Raising a lower bound with T1 and T2 operators, a few at a time: 8 electrons in 6 orbitals of the singlet [N]C#N

The singlet CN₂ (SMILES [N]C#N, with its heavy atoms numbered from the left). It lies along z. Bond lengths in Å: N1–C, C–N3 1.21. We keep 8 electrons in 6 delocalized RHF/def2-SVP orbitals, named by their main parts, and freeze the other 12. Filled in the mean field: 1 = sp(N1) + sp(N3), 2 = sp(N1) − sp(N3), 3 = πx(N1–C) + πx(C–N3), 4 = πx(N1–C) − πx(C–N3). Empty: 5 = πy*(N1–C), 6 = πx*(N1–C–N3).

Let a_p and b_p remove an up and a down electron from orbital p, and E_pq = a_p†a_q + b_p†b_q. Then H = Σ h_pq E_pq + ½ Σ (pq|rs) (E_pq E_rs − δ_qr E_ps) is defined by these rounded integrals, with h_pq = h_qp and (pq|rs) = (qp|rs) = (rs|pq). Any others are set to zero. That can drop small repulsion integrals. With that and the rounding, this H is only a model of the active space. Energies are in millihartree.
h11 = −3319, h22 = −3298, h33 = −3192, h44 = −3137, h55 = −3048, h66 = −2740, h36 = −156
(11|11) = 467, (11|22) = 469, (11|33) = 372, (11|44) = 411, (11|55) = 415, (11|66) = 380, (22|22) = 471, (22|33) = 370, (22|44) = 409, (22|55) = 413, (22|66) = 377, (33|33) = 443, (33|44) = 425, (33|55) = 416, (33|66) = 467, (44|44) = 450, (44|55) = 420, (44|66) = 424, (55|55) = 635, (55|66) = 436, (66|66) = 523
(12|12) = 298, (13|13) = 26, (14|14) = 44, (15|15) = 46, (16|16) = 33, (23|23) = 24, (24|24) = 43, (25|25) = 42, (26|26) = 26, (34|34) = 165, (35|35) = 12, (36|36) = 100, (45|45) = 14, (46|46) = 99, (56|56) = 13
(11|36) = 61, (22|36) = 63, (33|36) = −19, (44|36) = 47, (55|12) = 192, (55|34) = 137, (55|36) = 15, (55|46) = 109, (66|36) = −56
(12|34) = 178, (12|46) = 147, (13|16) = 25, (13|24) = 33, (14|23) = 32, (14|26) = 34, (15|25) = 43, (16|24) = 36, (23|26) = 24, (34|46) = 119, (35|45) = 10, (35|56) = 4, (45|56) = 11

E₀ is the lowest energy of this finite-basis H for 8 electrons with total spin 0. ⟨H⟩ is linear in the moments γ_pq = ⟨E_pq⟩ and Γ(pq|rs) = ⟨E_pq E_rs⟩ − δ_qr γ_ps, the spin-free one- and two-electron reduced density matrices (RDMs). As H is real, we can take the state to be real, with γ_pq = γ_qp and Γ(pq|rs) = Γ(rs|pq) = Γ(qp|sr). Minimizing ⟨H⟩ over all values of the moments that meet a chosen set of necessary conditions is a semidefinite program, and gives a lower bound (the variational 2-RDM method, or bootstrap).

Our operators are the excitations E_pq, the triplet excitations M_pq = √6 b_p†a_q, the singlet pairs S_pq = b_q a_p + b_p a_q, the triplet pairs T_pq = √6 a_q a_p, the hole pairs S† and T†, and c_p = √2 a_p and c†. The square roots only clear fractions. Averaging a state over all directions of its spin leaves γ and Γ unchanged, so we always do so, for trial states too. Then γ and Γ determine the averages of our operators' products, through ⟨a_p†a_q⟩ = γ_pq/2, ⟨a_p†b_r†b_s a_q⟩ = [2Γ(pq|rs) + Γ(ps|rq)]/6 and ⟨a_p†a_r†a_s a_q⟩ = [Γ(pq|rs) − Γ(ps|rq)]/6, and the same with a and b exchanged.

The N-representability conditions that we impose are:
- Sum rules, two for the number of electrons and one for the total spin: Σ γ_pp = 8, Σ_r Γ(pq|rr) = 7γ_pq and Σ_r Γ(pr|rq) = −2γ_pq.
- The square O†O has ⟨O†O⟩ ≥ 0 for every real combination O of the operators in a chosen basis, so that their moment matrix ⟨A†B⟩ is positive semidefinite. It has a block for each type of operator, and the constant 1 counts as type E. Complete blocks give the P (S, T), Q (S†, T†) and G (E, M) conditions.

For a cubic operator O, the three-body terms cancel in the anticommutator {O†, O} = O†O + OO†, which we take as its square. So ⟨{O†, O}⟩ ≥ 0 is one more condition on the same moments (Erdahl). Cubic operators in the basis get blocks of their own, with entries ⟨{A†, B}⟩. The blocks Ec and Ma hold the products E_pq c_r (spin 1/2) and M_pq a_r (spin 3/2), and if complete they give the T2 condition. Sc and Ta hold S_pq c_r (spin 1/2) and T_pq a_r (spin 3/2), and give T1. Not all are independent, as S_pq c_r + S_qr c_p + S_rp c_q = 0. As in the T2′ condition, block Ec can also take linear operators L′ and L″, through ⟨(O + L′)†(O + L′) + (O + L″)(O + L″)†⟩ ≥ 0. We still write this as ⟨{O†, O}⟩, counting L′ and L″ among O's terms and marking them, as in c1′ and c1″.

This H is small enough to diagonalize, so we do that first. To make a trial state, we take the main kets of the exact lowest state, and optimize and round their amplitudes. This trial state, which we don't normalize, gives an upper bound. In its kets, pq creates the singlet pair a_p†b_q† + a_q†b_p†, and pp creates a_p†b_p†.
ψ = 1000|11 22 33 44⟩ − 91|11 22 33 66⟩ − 73|11 22 44 66⟩ − 48|22 33 44 55⟩ + 47|12 33 44 55⟩ − 45|11 33 44 55⟩ − 23|11 22 33 55⟩ − 19|11 22 36 44⟩ + 16|11 22 34 55⟩ − 15|22 33 44 66⟩ − 12|11 22 44 55⟩ − 10|11 33 44 66⟩ + 4|11 33 55 66⟩ − 4|12 33 55 66⟩ + 4|22 33 55 66⟩ + 4|22 44 55 66⟩ + 3|11 22 55 66⟩ + 3|11 44 55 66⟩ − 3|12 44 55 66⟩ − 2|11 22 46 55⟩ − |11 33 46 55⟩ + |12 33 46 55⟩
Its energy is U ≈ −15463.000, and its correlation energy, counted from its first ket, is 26. The orbitals hold 1.99, 1.99, 1.99, 1.98, 0.02 and 0.03 electrons. By the gap we mean U minus the lower bound, and by a gain or loss a rise or fall of the lower bound. We also use E₀ to judge our progress and decide when to stop.

We start with every linear and quadratic operator in the basis. The bound is then −15464.307.

At each step we look for single operators or small groups that would rule out the current minimizer, and shortlist them, mainly by cheap estimates that use ψ. We try each candidate by solving again, and keep the one that raises the bound most per operator. Those that we show or work through are picked afterwards: the winner, and a sample that favours large gains and violations. Choices are made before rounding, and ties or very near ties are broken arbitrarily. Gains, losses and computed bounds follow from the rounded gaps, so a very small gain or loss shows as zero. Moments, matrix entries, weights and other diagnostics are each rounded from unrounded values, so they can disagree in the last digits, or show as zero when small. Numbers are computed in floating point unless they are called proved. Proved bounds are rounded outwards, and the windows between them come from the printed numbers, as do percentages. By the minimizer we mean the optimal moments, taken near their analytic centre if they aren't unique.

The dual solution is a certificate: it writes ⟨H⟩ as the bound plus nonnegative terms, such as weighted squares. A term's slack is its value in ψ, so the slacks add up to the gap and show where the bound, or ψ, falls short. In a tight certificate, an operator's square can therefore have a large weight only if the operator nearly annihilates ψ. A certificate's split into squares isn't unique, so squares that we quote in different places can come from different splits. If a square averages to −v at the minimizer, forcing it up to zero should raise the bound by about kv²/2, where k is its stiffness. A new operator often gains more than that, since it allows other squares too. One extra solve gives the stiffness of every square: 1/k = gᵀ(∇²Φ)⁻¹g, where g is the gradient of that average with respect to the independent moments, and Φ = −μ Σ log det is the interior-point solver's barrier, summed over the blocks and scalar inequalities, at the central path's point with μ = gap/200.

Step 1. The gap is 1.307. We try 12 candidates, and show 6.
The off-diagonal moments that lower the minimizer's energy most, relative to ψ, are Γ(46|55) = −0.004 (0.001 in ψ; coefficient 218 in ⟨H⟩, counting every term with this moment), Γ(36|36) = −0.152 (−0.144 in ψ; coefficient 100 in ⟨H⟩), Γ(35|45) = −0.07 (−0.03 in ψ; coefficient 20 in ⟨H⟩) and Γ(22|36) = −0.074 (−0.069 in ψ; coefficient 126 in ⟨H⟩).
add | lowest eigenvector of the enlarged matrix | eigenvalue −v | eigenvector's square in ψ | k | kv²/2 | gain
M33a5, M44a5, M53a4 | 0.8 M44a5 − 0.7 M33a5 + 0.05 M53a4 | −0.017 | 0.0048 | 2600 | 0.38 | 0.453
M33a5, M53a4 | M33a5 − 0.03 M53a4 | −0.0063 | 0.0041 | 7200 | 0.14 | 0.140
M44a5 | M44a5 | −0.0022 | 0.0015 | 19000 | 0.046 | 0.043
M44a5, M53a4 | M44a5 + 0.03 M53a4 | −0.0091 | 0.0020 | 8500 | 0.35 | 0.335
S34c6 | S34c6 | −0.0013 | 0.0040 | 13000 | 0.011 | 0.013
S44c3, S55c4, S66c3 | S66c3 − 0.2 S55c4 + 0.1 S44c3 | −0.013 | 0.0063 | 1600 | 0.14 | 0.152
We keep M44a5 and M53a4. To see why M44a5 and M53a4 go together, note that M44a5|11 22 34 55⟩ = −M53a4|11 22 33 44⟩. These kets have amplitudes 16 and 1000 in ψ, so they cancel in M44a5 + 0.016 M53a4. Its square averages to 0.000035 in ψ, against 0.0015 for M44a5 alone. The new certificate has M53a4 in the square of M44a5 + 0.025 M53a4, with weight 65, and its cross terms with M53a4 supply 10 of the coefficient 20 of Γ(35|45) in ⟨H⟩.

Step 2. The gap is 0.972. We try 21 candidates, and show 7.
Slack in each block or other part of the certificate, leaving out any that rounds to zero: E 0.40, M 0.08, S 0.19, S† 0.20, T† 0.07, Ma 0.03.
Terms with most slack, taking at most one from each block: the square of E36 + 0.54 E46 − 0.36 E66 + 1.26 + … with weight 127 has 0.40; the square of S66 − 0.14 S46 − 0.09 S36 + 0.09 S44 + … with weight 114 has 0.17; the square of S12† + 0.67 S11† + 0.59 S22† + 0.33 S44† + … with weight 107 has 0.11.
(a) For A = M33a5, B = M44a5 and C = M53a4,
⟨{A†, A}⟩ = 3γ33 − 3Γ(33|33) − Γ(33|55) − 2Γ(35|53) = 0.0020
⟨{A†, B}⟩ = −Γ(33|44) − 2Γ(34|43) = 0, ⟨{B†, B}⟩ = 3γ44 − 3Γ(44|44) − Γ(44|55) − 2Γ(45|54) = 0.004
⟨{A†, C}⟩ = −3Γ(35|45) = 0.14, ⟨{B†, C}⟩ = 3Γ(35|45) = −0.14, ⟨{C†, C}⟩ = 3γ55 + Γ(33|44) − 2Γ(33|55) − Γ(34|43) − Γ(35|53) − 2Γ(44|55) − Γ(45|54) = 5.86
So O = A − 0.8B − 0.04C has ⟨{O†, O}⟩ = −0.0062, against 0.0028 in ψ.
Adding M33a5 would give the enlarged matrix the lowest eigenvalue −0.0044, whose eigenvector's square has stiffness 7800, which suggests a gain of 0.076. It gains 0.118.
(b) The minimizer has Γ(33|34) = 0.0001 (−0.0007 in ψ; coefficient 0 in ⟨H⟩). For A = M33a5, B = M43a5, C = M34a5 and D = M53a4,
⟨{A†, A}⟩ = 3γ33 − 3Γ(33|33) − Γ(33|55) − 2Γ(35|53) = 0.0020
⟨{A†, B}⟩ = 3γ34 − 3Γ(33|34) − 2Γ(34|55) − Γ(35|54) = 0.0013, ⟨{B†, B}⟩ = 3γ44 − 2Γ(33|44) + Γ(33|55) − Γ(34|43) − Γ(35|53) − 2Γ(44|55) − Γ(45|54) = 0.033
⟨{A†, C}⟩ = −3Γ(33|34) + Γ(34|55) − Γ(35|54) = −0.0017, ⟨{B†, C}⟩ = −3Γ(34|34) = −0.0390, ⟨{C†, C}⟩ = 3γ33 − 2Γ(33|44) − 2Γ(33|55) − Γ(34|43) − Γ(35|53) + Γ(44|55) − Γ(45|54) = 0.050
⟨{A†, D}⟩ = −3Γ(35|45) = 0.144, ⟨{B†, D}⟩ = −3Γ(45|45) = 0.20, ⟨{C†, D}⟩ = 3Γ(35|35) = −0.07, ⟨{D†, D}⟩ = 3γ55 + Γ(33|44) − 2Γ(33|55) − Γ(34|43) − Γ(35|53) − 2Γ(44|55) − Γ(45|54) = 5.86
So O = A + 0.7B + 0.5C − 0.04D has ⟨{O†, O}⟩ = −0.0071, against 0.0045 in ψ.
Adding M33a5, M34a5 and M43a5 would give eigenvalue −0.0073 and stiffness 2200, so we expect 0.059. They gain 0.152, and separately they gain 0.118, 0.000 and 0.010.
Gains from other candidates: M33a5, M35a6 and M63a5 → 0.246; M33a6, M44a6 and M63a6 → 0.082; M54a6 → 0.031; M63a5 → 0.023; M64a5 → 0.014.
We keep M33a5.

Step 3. The gap is 0.854. We try 19 candidates, and show 6.
(a) The minimizer has Γ(36|55) = 0.004 (0.000 in ψ; coefficient 30 in ⟨H⟩) and γ36 = −0.0372 (−0.0344 in ψ; coefficient −312 in ⟨H⟩). For A = M33a5, B = M63a5, C = M35a6 and D = M53a4,
⟨{A†, A}⟩ = 3γ33 − 3Γ(33|33) − Γ(33|55) − 2Γ(35|53) = 0.0044
⟨{A†, B}⟩ = 3γ36 − 3Γ(33|36) − Γ(35|56) − 2Γ(36|55) = 0.0013, ⟨{B†, B}⟩ = 3γ66 + Γ(33|55) − 2Γ(33|66) − Γ(35|53) − Γ(36|63) − 2Γ(55|66) − Γ(56|65) = 0.079
⟨{A†, C}⟩ = 3Γ(33|36) + Γ(35|56) − Γ(36|55) = −0.126, ⟨{B†, C}⟩ = 3Γ(36|36) = −0.45, ⟨{C†, C}⟩ = 3γ33 − 2Γ(33|55) − 2Γ(33|66) − Γ(35|53) − Γ(36|63) + Γ(55|66) − Γ(56|65) = 5.86
⟨{A†, D}⟩ = −3Γ(35|45) = 0.123, ⟨{B†, D}⟩ = −3Γ(45|65) = 0.01, ⟨{C†, D}⟩ = 0, ⟨{D†, D}⟩ = 3γ55 + Γ(33|44) − 2Γ(33|55) − Γ(34|43) − Γ(35|53) − 2Γ(44|55) − Γ(45|54) = 5.86
So O = A + 0.2B + 0.03C − 0.02D has ⟨{O†, O}⟩ = −0.0023, against 0.0024 in ψ.
Adding M35a6 and M63a5 would give eigenvalue −0.0031 and stiffness 18000, so we expect 0.086. They gain 0.128, and separately they gain 0.044 and 0.007.
(b) The minimizer has Γ(45|65) = −0.0021 (0.0003 in ψ; coefficient 22 in ⟨H⟩). For A = M44a5, B = M54a6 and C = M53a4,
⟨{A†, A}⟩ = 3γ44 − 3Γ(44|44) − Γ(44|55) − 2Γ(45|54) = 0.0031
⟨{A†, B}⟩ = −3Γ(45|65) = 0.0064, ⟨{B†, B}⟩ = 3γ55 − 2Γ(44|55) + Γ(44|66) − Γ(45|54) − Γ(46|64) − 2Γ(55|66) − Γ(56|65) = 0.035
⟨{A†, C}⟩ = 3Γ(35|45) = −0.123, ⟨{B†, C}⟩ = Γ(34|46) + Γ(35|56) − Γ(36|44) + 2Γ(36|55) = 0.12, ⟨{C†, C}⟩ = 3γ55 + Γ(33|44) − 2Γ(33|55) − Γ(34|43) − Γ(35|53) − 2Γ(44|55) − Γ(45|54) = 5.86
So O = A − 0.3B + 0.03C has ⟨{O†, O}⟩ = −0.0019, against 0.0034 in ψ.
Adding M54a6 would give eigenvalue −0.0023 and stiffness 8800, so we expect 0.023. It gains 0.040.
Gains from other candidates: M34a5, M43a5 and M45a6 → 0.039; M35a6 → 0.044; M43a5 → 0.014; M63a5 → 0.007.
We keep M35a6 and M63a5. Note that (M33a5)†|11 22 36 44⟩ = (M35a6)†|11 22 33 44⟩. These kets have amplitudes −19 and 1000 in ψ, so they cancel in the adjoint of M33a5 + 0.019 M35a6. Its square averages to 0.0015 in ψ, against 0.0036 for M33a5 alone. The new certificate has M35a6 in the square of M33a5 − 0.75 M44a5 + 0.15 M63a5 + 0.03 M35a6 + …, with weight 44, and its cross terms with M35a6 supply 2.7 of the coefficient 8 of Γ(35|56) in ⟨H⟩.

Step 4. The gap is 0.726. We try 15 candidates, and show 7.
Terms with most slack: the square of E36 + 0.9 E46 + 0.41 E21 + 1.68 + … with weight 71 has 0.21; the square of S66 − 0.17 S46 + 0.09 S44 + 0.07 S33 + … with weight 110 has 0.15; the square of S12† + 0.71 S11† + 0.63 S22† + 0.27 S33† + … with weight 135 has 0.08.
The minimizer has Γ(45|65) = −0.0019 (0.0003 in ψ; coefficient 22 in ⟨H⟩) and Γ(44|55) = 0.0381 (0.0359 in ψ). For A = M44a5, B = M54a6 and C = M53a4,
⟨{A†, A}⟩ = 3γ44 − 3Γ(44|44) − Γ(44|55) − 2Γ(45|54) = 0.0028
⟨{A†, B}⟩ = −3Γ(45|65) = 0.0056, ⟨{B†, B}⟩ = 3γ55 − 2Γ(44|55) + Γ(44|66) − Γ(45|54) − Γ(46|64) − 2Γ(55|66) − Γ(56|65) = 0.036
⟨{A†, C}⟩ = 3Γ(35|45) = −0.114, ⟨{B†, C}⟩ = Γ(34|46) + Γ(35|56) − Γ(36|44) + 2Γ(36|55) = 0.11, ⟨{C†, C}⟩ = 3γ55 + Γ(33|44) − 2Γ(33|55) − Γ(34|43) − Γ(35|53) − 2Γ(44|55) − Γ(45|54) = 5.86
So O = A − 0.2B + 0.02C has ⟨{O†, O}⟩ = −0.0011, against 0.0012 in ψ.
Adding M54a6 would give eigenvalue −0.0013 and stiffness 11000, so we expect 0.009. It gains 0.015.
Other candidates:
add | eigenvector | −v | in ψ | k | kv²/2 | gain
M11a2 | M11a2 | −0.00012 | 0 | 37000 | <0.001 | 0.001
M33a6, M43a6, M63a4, M63a6 | 0.7 M43a6 + 0.6 M63a6 + 0.4 M33a6 − 0.06 M63a4 | −0.0036 | 0.00003 | 11000 | 0.071 | 0.124
M43a5 | 0.7 M33a5 − 0.6 M44a5 + 0.1 M43a5 + 0.1 M63a5 + … | −0.00067 | 0.0018 | 12000 | 0.003 | 0.015
M43a6, M63a4, M63a6 | 0.8 M43a6 + 0.6 M63a6 − 0.07 M63a4 | −0.0023 | 0.00064 | 10000 | 0.026 | 0.039
M53a6 | 0.8 M33a5 − 0.6 M44a5 + 0.2 M63a5 + 0.07 M53a6 + … | −0.00018 | 0.0013 | 32000 | 0.001 | 0.002
S44c3, S46c3, S55c3, S66c3 | 0.8 S66c3 − 0.6 S46c3 − 0.2 S55c3 + 0.07 S44c3 | −0.0045 | 0.0038 | 3900 | 0.039 | 0.058
We keep M33a6, M43a6, M63a4 and M63a6. Note that M43a6|11 22 33 66⟩ = −M63a4|11 22 33 44⟩. These kets have amplitudes −91 and 1000 in ψ, so they cancel in M43a6 − 0.091 M63a4. Its square averages to 0.00081 in ψ, against 0.050 for M43a6 alone. The new certificate has M63a4 in the square of M63a6 + 0.69 M43a6 + 0.65 M33a6 − 0.06 M63a4, with weight 42.

Step 5. The gap is 0.602. We try 27 candidates, and show 7.
(a) The minimizer has Γ(55|66) = 0.009 (0.000 in ψ). For A = M44a5, B = M65a6, C = M53a4 and D = M35a6,
⟨{A†, A}⟩ = 3γ44 − 3Γ(44|44) − Γ(44|55) − 2Γ(45|54) = 0.00196
⟨{A†, B}⟩ = Γ(44|66) + 2Γ(46|64) = 0.00055, ⟨{B†, B}⟩ = 3γ66 − Γ(55|66) − 2Γ(56|65) − 3Γ(66|66) = 0.00277
⟨{A†, C}⟩ = 3Γ(35|45) = −0.1017, ⟨{B†, C}⟩ = 0, ⟨{C†, C}⟩ = 3γ55 + Γ(33|44) − 2Γ(33|55) − Γ(34|43) − Γ(35|53) − 2Γ(44|55) − Γ(45|54) = 5.86
⟨{A†, D}⟩ = 2Γ(34|46) + Γ(36|44) = −0.0013, ⟨{B†, D}⟩ = 3γ36 − Γ(35|56) − 2Γ(36|55) − 3Γ(36|66) = −0.118, ⟨{C†, D}⟩ = 0, ⟨{D†, D}⟩ = 3γ33 − 2Γ(33|55) − 2Γ(33|66) − Γ(35|53) − Γ(36|63) + Γ(55|66) − Γ(56|65) = 5.87
So O = A − 0.8B + 0.02C − 0.017D has ⟨{O†, O}⟩ = −0.00034, against 0.00011 in ψ.
Adding M65a6 would give eigenvalue −0.00063 and stiffness 86000, so we expect 0.017. It gains 0.021.
(b) The minimizer has Γ(44|55) = 0.0370 (0.0359 in ψ). For A = M44a5, B = M43a5 and C = M53a4,
⟨{A†, A}⟩ = 3γ44 − 3Γ(44|44) − Γ(44|55) − 2Γ(45|54) = 0.00196
⟨{A†, B}⟩ = −3Γ(34|44) + Γ(34|55) − Γ(35|54) = 0.0018, ⟨{B†, B}⟩ = 3γ44 − 2Γ(33|44) + Γ(33|55) − Γ(34|43) − Γ(35|53) − 2Γ(44|55) − Γ(45|54) = 0.034
⟨{A†, C}⟩ = 3Γ(35|45) = −0.102, ⟨{B†, C}⟩ = −3Γ(45|45) = 0.15, ⟨{C†, C}⟩ = 3γ55 + Γ(33|44) − 2Γ(33|55) − Γ(34|43) − Γ(35|53) − 2Γ(44|55) − Γ(45|54) = 5.86
So O = A − 0.1B + 0.02C has ⟨{O†, O}⟩ = −0.00040, against 0.00038 in ψ.
Adding M43a5 would give eigenvalue −0.0013 and stiffness 4800, so we expect 0.004. It gains 0.013.
Gains from other candidates: M33a4 → 0.005; M34a5 → 0.009; M34a6 → 0.002; M43a4 → 0.004; M53a5 → 0.002.
We keep M65a6, which takes two electrons from πy*(N1–C) and πx*(N1–C–N3) and puts one into πx*(N1–C–N3). Note that (M65a6)†|11 22 36 44⟩ = (M35a6)†|11 22 33 44⟩. These kets have amplitudes −19 and 1000 in ψ, so they cancel in the adjoint of M65a6 + 0.019 M35a6. Its square averages to 0.000041 in ψ, against 0.0022 for M65a6 alone. The new certificate has M65a6 in the square of M65a6 + 0.82 M33a5 − 0.72 M44a5 + 0.05 M35a6 + …, with weight 26, and its cross terms with M65a6 supply 85 of the coefficient 100 of Γ(36|63) in ⟨H⟩.

Step 6. The gap is 0.581. We try 34 candidates, and show 7.
Gains from some candidates: M11a2 → 0.001; M34a5 → 0.006; M43a4 → 0.011; M43a5 → 0.009; M54a6 → 0.010; M64a5 → 0.010; S33c4, S55c4 and S66c4 → 0.002.
A larger group can help where its members can't. So when progress is slow, we may also add many of a block's operators at once, and repeatedly drop those that the certificate needs least. Of the groups along the way that are small enough for one step (never over 14) and keep over 15% of the gain that the pruning starts with, we take the one that gains most per operator. Blocks that are hardly violated or lack fewer than four operators are left out. A dash means that the operators added gain too little to be worth pruning, or that pruning left no such group. In blocks Ec, Ma and Sc the pruning starts from only 64 of the missing operators.
block | lowest eigenvalue if complete | missing operators | gain from all | group left by pruning | its gain | per operator
Ec | −0.0081 | 228 | 0.543 | E11c5, E12c5, E15c1, E21c5, E22c5, E51c1, E52c1, E52c2, E56c6, c5″ | 0.019 | 0.0019
Ma | −0.0051 | 80 | 0.379 | M14a6, M24a6, M31a4, M32a4, M32a6, M33a4, M34a6, M41a3, M42a3, M42a6, M43a4, M62a3, M62a4 | 0.056 | 0.0043
Sc | −0.0073 | 90 | 0.238 | S11c3, S11c4, S22c3, S22c4, S33c4, S44c3, S46c3, S66c3, S66c4 | 0.125 | 0.014
We keep S11c3, S11c4, S22c3, S22c4, S33c4, S44c3, S46c3, S66c3 and S66c4.

Step 7. The gap is 0.456. We try 30 candidates, and show 7.
Slack by part: E 0.121, M 0.027, S 0.016, S† 0.173, T† 0.024, Ma 0.046, Sc 0.049.
(a) The minimizer has Γ(45|65) = −0.0012 (0.0003 in ψ; coefficient 22 in ⟨H⟩) and Γ(44|55) = 0.0368 (0.0359 in ψ). For A = M44a5, B = M54a6 and C = M53a4,
⟨{A†, A}⟩ = 3γ44 − 3Γ(44|44) − Γ(44|55) − 2Γ(45|54) = 0.0020
⟨{A†, B}⟩ = −3Γ(45|65) = 0.0035, ⟨{B†, B}⟩ = 3γ55 − 2Γ(44|55) + Γ(44|66) − Γ(45|54) − Γ(46|64) − 2Γ(55|66) − Γ(56|65) = 0.031
⟨{A†, C}⟩ = 3Γ(35|45) = −0.106, ⟨{B†, C}⟩ = Γ(34|46) + Γ(35|56) − Γ(36|44) + 2Γ(36|55) = 0.11, ⟨{C†, C}⟩ = 3γ55 + Γ(33|44) − 2Γ(33|55) − Γ(34|43) − Γ(35|53) − 2Γ(44|55) − Γ(45|54) = 5.86
So O = A − 0.2B + 0.02C has ⟨{O†, O}⟩ = −0.00094, against 0.0012 in ψ.
Adding M54a6 would give eigenvalue −0.0023 and stiffness 4900, so we expect 0.013. It gains 0.021.
(b) The minimizer has Γ(34|55) = 0.0007 (−0.0022 in ψ; coefficient 274 in ⟨H⟩). For A = M44a5, B = M43a5 and C = M53a4,
⟨{A†, A}⟩ = 3γ44 − 3Γ(44|44) − Γ(44|55) − 2Γ(45|54) = 0.00200
⟨{A†, B}⟩ = −3Γ(34|44) + Γ(34|55) − Γ(35|54) = 0.0020, ⟨{B†, B}⟩ = 3γ44 − 2Γ(33|44) + Γ(33|55) − Γ(34|43) − Γ(35|53) − 2Γ(44|55) − Γ(45|54) = 0.033
⟨{A†, C}⟩ = 3Γ(35|45) = −0.106, ⟨{B†, C}⟩ = −3Γ(45|45) = 0.149, ⟨{C†, C}⟩ = 3γ55 + Γ(33|44) − 2Γ(33|55) − Γ(34|43) − Γ(35|53) − 2Γ(44|55) − Γ(45|54) = 5.86
So O = A − 0.2B + 0.02C has ⟨{O†, O}⟩ = −0.00057, against 0.0014 in ψ.
Adding M43a5 would give eigenvalue −0.0016 and stiffness 3200, so we expect 0.004. It gains 0.013.
Gains from other candidates: M33a4 → 0.014; M34a5 → 0.009; S34c6 → 0.013; S44c6 → 0.009; S55c6 → 0.013.
We keep M54a6. Since M54a6 takes an electron from the nearly empty πx*(N1–C–N3), and its adjoint puts an electron into the nearly full orbital 4, both nearly annihilate ψ, and its square averages to only 0.040 there. The new certificate has M54a6 in the square of M65a6 + 0.22 M33a5 − 0.1 M54a6 − 0.05 M44a5 + …, with weight 29, and its cross terms with M54a6 supply 17 of the coefficient 22 of Γ(45|65) in ⟨H⟩.

Step 8. The gap is 0.435. We try 38 candidates, and show 7.
Terms with most slack: the square of E46 + 0.77 E36 + 0.31 E12 + 0.33 + … with weight 79 has 0.11; the square of S12† + 0.64 S11† + 0.58 S22† + 0.24 S44† + … with weight 162 has 0.07; the square of S66c3 − 0.71 S66c4 − 0.56 S46c3 + 0.09 S44c3 + … with weight 45 has 0.05.
Gains from some candidates: M11a3 → 0.002; M33a4 → 0.009; M43a5 → 0.010; S12c4, S55c3 and S55c4 → 0.023; S34c6 → 0.013; S36c4 → 0.013; S55c6 → 0.011.
We again add many operators at once and prune them. In blocks Ec, Ma and Sc the pruning starts from only 64 of the missing operators.
block | lowest eigenvalue if complete | missing operators | gain from all | group left by pruning | its gain | per operator
Ec | −0.0081 | 228 | 0.397 | – | – | –
Ma | −0.0050 | 79 | 0.282 | M45a6, M64a5 | 0.044 | 0.022
Sc | −0.0043 | 81 | 0.096 | S33c6, S44c6 | 0.022 | 0.011
We keep M45a6 and M64a5.

Step 9. The gap is 0.391. We try 36 candidates, and show 7.
add | eigenvector | −v | in ψ | k | kv²/2 | gain
M21a3 | 0.8 M63a6 + 0.5 M33a6 + 0.4 M43a6 + 0.08 M21a3 + … | −0.000076 | 0.00012 | 260000 | 0.001 | 0.002
M43a5 | 0.7 M33a5 − 0.7 M44a5 + 0.2 M43a5 + 0.08 M63a5 + … | −0.00071 | 0.0014 | 8300 | 0.002 | 0.006
S34c6 | 0.7 S66c3 − 0.5 S46c3 − 0.5 S66c4 − 0.2 S34c6 + … | −0.00018 | 0.00047 | 430000 | 0.007 | 0.009
S36c4 | 0.7 S66c3 − 0.5 S66c4 − 0.3 S46c3 + 0.3 S36c4 + … | −0.00023 | 0.00063 | 220000 | 0.006 | 0.009
S55c3 | 0.8 S66c3 − 0.4 S66c4 − 0.4 S46c3 − 0.04 S55c3 + … | −0.000079 | 0.00067 | 230000 | 0.001 | 0.003
S55c3, S55c4 | S66c3 − 0.2 S46c3 − 0.1 S55c4 − 0.1 S55c3 + … | −0.00058 | 0.0020 | 8900 | 0.001 | 0.005
S55c6 | 0.7 S66c3 − 0.5 S46c3 − 0.5 S66c4 + 0.005 S55c6 + … | −0.00016 | 0.00056 | 780000 | 0.010 | 0.011
We keep S55c6, which takes three electrons from πy*(N1–C) and πx*(N1–C–N3).

Step 10. The gap is 0.380. We try 37 candidates, and show 6.
add | eigenvector | −v | in ψ | k | kv²/2 | gain
M13a5, M31a5, M32a5, M51a4 | 0.8 M31a5 + 0.5 M32a5 + 0.2 M13a5 − 0.014 M51a4 | −0.0012 | 0.0010 | 12000 | 0.009 | 0.010
M13a6, M14a6, M23a4, M31a3 | 0.7 M31a3 + 0.6 M13a6 − 0.3 M14a6 − 0.2 M23a4 | −0.00058 | 0.0011 | 11000 | 0.002 | 0.001
M43a5 | 0.7 M33a5 − 0.7 M44a5 + 0.2 M43a5 + 0.09 M63a5 + … | −0.00075 | 0.0014 | 7700 | 0.002 | 0.005
S12c3, S12c4, S55c3, S55c4 | 0.7 S66c3 + 0.6 S66c4 − 0.3 S55c3 − 0.2 S55c4 + … | −0.0029 | 0.00035 | 3100 | 0.013 | 0.025
S12c3, S55c3, S55c4 | 0.8 S66c3 + 0.5 S66c4 − 0.3 S55c3 − 0.2 S55c4 + … | −0.0017 | 0.0022 | 3000 | 0.004 | 0.008
S55c3, S55c4 | S66c3 + 0.2 S66c4 − 0.1 S55c4 − 0.1 S55c3 + … | −0.00052 | 0.0020 | 7700 | 0.001 | 0.005
We keep S12c3, S12c4, S55c3 and S55c4. The new certificate has S12c3 in the square of S66c3 + 0.49 S66c4 − 0.29 S55c4 − 0.03 S12c3 + …, with weight 13.

Step 11. The gap is 0.355. We try 28 candidates, and show 9.
(a) The minimizer has Γ(66|66) = 0.0278 (0.0274 in ψ) and γ46 = 0.0022 (0.0003 in ψ; coefficient 0 in ⟨H⟩). For A = M64a6, B = M63a6 and C = M43a6,
⟨{A†, A}⟩ = 3γ66 − Γ(44|66) − 2Γ(46|64) − 3Γ(66|66) = 0.00235
⟨{A†, B}⟩ = −Γ(34|66) − 2Γ(36|64) = −0.00018, ⟨{B†, B}⟩ = 3γ66 − Γ(33|66) − 2Γ(36|63) − 3Γ(66|66) = 0.00031
⟨{A†, C}⟩ = −3Γ(34|64) = 0.01077, ⟨{B†, C}⟩ = 3γ46 − 2Γ(33|46) − Γ(34|63) − 3Γ(46|66) = 0.00067, ⟨{C†, C}⟩ = 3γ44 − 2Γ(33|44) + Γ(33|66) − Γ(34|43) − Γ(36|63) − 2Γ(44|66) − Γ(46|64) = 0.0509
So O = A + 0.7B − 0.2C has ⟨{O†, O}⟩ = −0.00021, against 0.000014 in ψ.
Adding M64a6 would give eigenvalue −0.00020 and stiffness 97000, so we expect 0.002. It gains 0.002.
(b) The minimizer has Γ(44|55) = 0.0369 (0.0359 in ψ) and Γ(44|46) = 0.0024 (0.0003 in ψ; coefficient 0 in ⟨H⟩). For A = M44a5, B = M43a5, C = M64a5 and D = M53a4,
⟨{A†, A}⟩ = 3γ44 − 3Γ(44|44) − Γ(44|55) − 2Γ(45|54) = 0.00239
⟨{A†, B}⟩ = −3Γ(34|44) + Γ(34|55) − Γ(35|54) = 0.00108, ⟨{B†, B}⟩ = 3γ44 − 2Γ(33|44) + Γ(33|55) − Γ(34|43) − Γ(35|53) − 2Γ(44|55) − Γ(45|54) = 0.0352
⟨{A†, C}⟩ = 3γ46 − 3Γ(44|46) − Γ(45|56) − 2Γ(46|55) = −0.0051, ⟨{B†, C}⟩ = −3Γ(34|64) = 0.0108, ⟨{C†, C}⟩ = 3γ66 + Γ(44|55) − 2Γ(44|66) − Γ(45|54) − Γ(46|64) − 2Γ(55|66) − Γ(56|65) = 0.095
⟨{A†, D}⟩ = 3Γ(35|45) = −0.1010, ⟨{B†, D}⟩ = −3Γ(45|45) = 0.150, ⟨{C†, D}⟩ = 3Γ(35|65) = 0.001, ⟨{D†, D}⟩ = 3γ55 + Γ(33|44) − 2Γ(33|55) − Γ(34|43) − Γ(35|53) − 2Γ(44|55) − Γ(45|54) = 5.86
So O = A − 0.14B + 0.07C + 0.02D has ⟨{O†, O}⟩ = −0.00022, against 0.00086 in ψ.
Adding M43a5 would give eigenvalue −0.00094 and stiffness 6800, so we expect 0.003. It gains 0.005.
Gains from other candidates: M22a3 → 0.000; M34a5 → 0.004; M34a6 → 0.004; M44a6 → 0.001; M53a6 → 0.002; S16c2 → 0.000; S44c6 → 0.003.
We keep M43a5. Since M43a5 puts an electron into the nearly full orbital 4, and its adjoint puts an electron into the nearly full orbital 3, both nearly annihilate ψ, and its square averages to only 0.037 there. The new certificate has M43a5 in the square of M33a5 − 0.88 M44a5 + 0.09 M63a5 + 0.04 M43a5 + …, with weight 30.

Step 12. The gap is 0.350. We try 31 candidates, and show 9.
add | eigenvector | −v | in ψ | k | kv²/2 | gain
M34a5 | 0.6 M33a5 − 0.5 M44a5 + 0.4 M43a5 + 0.3 M34a5 + … | −0.00020 | 0.00061 | 48000 | 0.001 | 0.004
M34a6 | 0.8 M63a6 + 0.5 M33a6 − 0.2 M34a6 + 0.06 M43a6 + … | −0.00013 | 0.000011 | 290000 | 0.002 | 0.006
M43a4 | 0.9 M63a6 + 0.3 M43a4 + 0.3 M33a6 + 0.2 M43a6 + … | −0.000038 | 0.000015 | 570000 | <0.001 | 0.001
M44a6 | 0.9 M63a6 − 0.3 M44a6 + 0.2 M43a6 + 0.1 M33a6 + … | −0.000077 | 0.000063 | 210000 | 0.001 | 0.002
M64a6 | 0.8 M64a6 − 0.4 M43a6 + 0.3 M63a6 − 0.2 M33a6 + … | −0.00025 | 0.000007 | 98000 | 0.003 | 0.005
S33c6, S34c6, S44c6 | 0.7 S66c3 − 0.6 S66c4 − 0.4 S46c3 − 0.2 S44c6 + … | −0.00026 | 0.00046 | 200000 | 0.007 | 0.014
S33c6, S36c4, S44c6 | 0.7 S66c4 − 0.6 S66c3 − 0.3 S36c4 + 0.2 S44c6 + … | −0.00030 | 0.00053 | 110000 | 0.005 | 0.014
S33c6, S44c6 | 0.8 S66c3 − 0.4 S66c4 − 0.3 S46c3 − 0.2 S44c6 + … | −0.00024 | 0.00046 | 200000 | 0.006 | 0.013
S36c4 | 0.9 S66c4 − 0.4 S36c4 − 0.2 S55c4 − 0.2 S55c3 + … | −0.00018 | 0.00041 | 31000 | 0.001 | 0.003
We keep S33c6 and S44c6. The new certificate has S33c6 in the square of S66c3 − 0.62 S66c4 − 0.38 S46c3 + 0.13 S33c6 + …, with weight 52, and its cross terms with S33c6 supply −55 of the coefficient −112 of Γ(36|66) in ⟨H⟩.

Step 13. The gap is 0.337. We try 28 candidates, and show 7.
Slack by part: E 0.069, M 0.013, S 0.016, S† 0.131, T† 0.016, Ma 0.057, Sc 0.035.
add | eigenvector | −v | in ψ | k | kv²/2 | gain
M22a3 | 0.9 M63a6 + 0.4 M33a6 + 0.3 M43a6 − 0.04 M22a3 + … | −0.000028 | 0.000054 | 530000 | <0.001 | 0.000
M34a5 | 0.6 M44a5 − 0.5 M43a5 − 0.5 M33a5 − 0.4 M34a5 + … | −0.00039 | 0.00044 | 34000 | 0.003 | 0.007
M34a6 | 0.8 M63a6 + 0.5 M33a6 − 0.2 M34a6 + 0.06 M43a6 + … | −0.000089 | 0.000012 | 350000 | 0.001 | 0.002
M44a6 | 0.9 M63a6 − 0.3 M44a6 + 0.3 M43a6 + 0.1 M33a6 + … | −0.00010 | 0.000041 | 220000 | 0.001 | 0.002
M64a6 | 0.7 M64a6 + 0.7 M63a6 − 0.2 M43a6 + … | −0.00020 | 0.000006 | 180000 | 0.004 | 0.004
S34c6 | 0.9 S66c4 + 0.3 S46c3 − 0.2 S55c4 + 0.2 S34c6 + … | −0.000039 | 0.00032 | 130000 | <0.001 | 0.001
S36c4 | 0.9 S66c4 − 0.2 S36c4 − 0.2 S55c4 − 0.2 S66c3 + … | −0.000043 | 0.00036 | 110000 | <0.001 | 0.001
We keep M34a5. The new certificate has M34a5 in the square of M33a5 − 0.91 M44a5 + 0.43 M43a5 + 0.33 M34a5 + …, with weight 23, and its cross terms with M34a5 supply 43 of the coefficient 274 of Γ(34|55) in ⟨H⟩.

At steps 4, 5 and 9 we also tried adding many operators at once and pruning them, but got no better small group. With 31 operators added, the bound is −15463.330 and the gap is 0.330. We stop here, after trying two more steps and undoing them, because they gain little per operator. The first one's best candidate, M34a6, would gain only 0.004. Adding many operators at once and pruning them gives no better small group.

To judge what completing one block would gain, we can add up kv²/2 over the negative eigenvectors that it would have at the last minimizer:
block | lowest eigenvalue | Σ kv²/2 | gain
Ec | −0.0043 | 0.61 | 0.292
Ma | −0.0039 | 0.21 | 0.193
Sc | −0.0031 | 0.033 | 0.046
Ta | 0.0001 | 0 | 0.000
Completing every cubic block would leave a gap of 0.037.

The sum-of-squares certificate for the conditions that we chose, rounded to rational numbers and verified in exact arithmetic, proves E₀ ≥ −15463.331. These are some of its main squares:
weight | operator | slack
435 | S12† + 0.08 S46† + 0.07 S34† + 0.05 S55† + … | 0.020
122 | S11† + 0.82 S22† + 0.11 S36† + 0.1 S44† + … | 0.028
64 | S66c3 − 0.43 S66c4 − 0.35 S46c3 − 0.18 S44c6 + … | 0.034
41 | M65a6 + 0.41 M44a5 + 0.12 M64a5 − 0.09 M33a5 + … | 0.028
24 | M33a5 − 0.8 M44a5 + 0.42 M43a5 + 0.31 M34a5 + … | 0.019
9.0 | S66c4 + 0.28 S46c3 − 0.24 S55c4 − 0.22 S55c3 + … | 0.003
Note that S12†|12 33 44 55⟩ = −S55†|11 22 33 44⟩. These kets have amplitudes 47 and 1000 in ψ, so they cancel in S12† + 0.047 S55†. Its square averages to 0.000018 in ψ, against 0.0087 for S12† alone.

With the trial state, we have proved −15463.331 ≤ E₀ ≤ −15463.000, a window of 0.331, or 1.3% of ψ's correlation energy. Our earlier diagonalization gave E₀ ≈ −15463.025, so the lower bound is off by 0.306 and the upper by 0.025.